Hydrogen in a spherical cavity with a metal wall: local-energy bounds

In atomic units, H = −½∇² − 1/r + 0.25 − 2/(16 − r²) acts in the 3D continuum region r < 4, with ψ = 0 at r = 4. The last two terms are the potentials of the charge that the nucleus and the electron induce on the grounded wall. Bound E, the second level with ℓ = 0, from both sides. Levels are counted within that sector.

Bounds are rounded outwards (lower ones down, upper ones up). Gaps come from the printed numbers.

Put r = 4x and write the radial function as f(x). On 0 < x < 1,
  Hf = [−(x − x³)f″ − (2 − 2x²)f′ − (8 − 4x − 8x² + 8x³)f]/(32x − 32x³).
The boundary condition is f(1) = 0. Any such f with one simple node and a bounded local energy e = Hf/f is the second eigenfunction of H − e, with eigenvalue 0, so E lies between the extremes of e. The node is put at x = 2/5. For e to stay finite, f needs f′(0) = −4f(0) (the cusp), f″(1) = 0 and f″(2/5) = −5f′(2/5).

Degree 5 allows:
  f = (1 − x)(2 − 5x)(8 − 4x − 2x² + x³) = 16 − 64x + 64x² − 4x³ − 17x⁴ + 5x⁵,
  f′ = −64 + 128x − 12x² − 68x³ + 25x⁴,
  f″ = 128 − 24x − 204x² + 100x³,
  (32x − 32x³)·Hf = 192x − 720x² + 372x³ + 946x⁴ − 992x⁵ + 66x⁶ + 176x⁷ − 40x⁸,
  e = (48 + 36x − 33x² − 8x³ + 4x⁴)/(128 + 64x − 96x² − 16x³ + 16x⁴).
Expand both polynomials in x^j(1 − x)^(4 − j):
j | numerator | denominator | ratio
0 | 48 | 128 | 0.375
1 | 228 | 576 | 0.396
2 | 363 | 864 | 0.420
3 | 226 | 496 | 0.456
4 | 47 | 96 | 0.490
The denominators are positive, so f has no other zero and e is a weighted mean of the ratios. Rows 0 and 4 prove 0.375 ≤ E ≤ 0.490.

The next level in the sector is Δ ≈ 1.42 higher. Polynomials that share a numerical solution's node, near x = 0.3937, are fitted to flatten e about its energy. Checked exactly, they give:
degree | lower | upper | gap/Δ | seconds
7 | 0.42953 | 0.42982 | 2.0e-4 | 0.01
9 | 0.4296788 | 0.4296861 | 5.1e-6 | 0.01
11 | 0.42968233 | 0.42968248 | 1.1e-7 | 0.02

At E ≈ 0.4297 the eigenfunction's series begins 1 − 4x + 3.71x² + 0.778x³ − 2.32x⁴ + 0.899x⁵, and f/16 begins 1 − 4x + 4x² − 0.25x³ − 1.06x⁴ + 0.313x⁵. The printed f of degree 5 has ⟨r⟩ ≈ 2.172, against 2.182 for the eigenfunction (both uncertified). Its bounds are 0.081 Δ apart, while its mean energy is only 7.3e-5 Δ below E (from unrounded values). With the node held at 2/5, the fit of degree 11 gives only 0.382 ≤ E ≤ 0.449, a gap of 0.047 Δ.

Local-energy bounds on the lowest level at four values of ℓ:
ℓ | lower | upper
0 | −0.3879 | −0.3878
1 | 0.1784 | 0.1785
2 | 0.6166 | 0.6167
3 | 1.1061 | 1.1062
So E lies above the lowest levels of ℓ = 0 and 1, and below every level of ℓ = 2 and 3.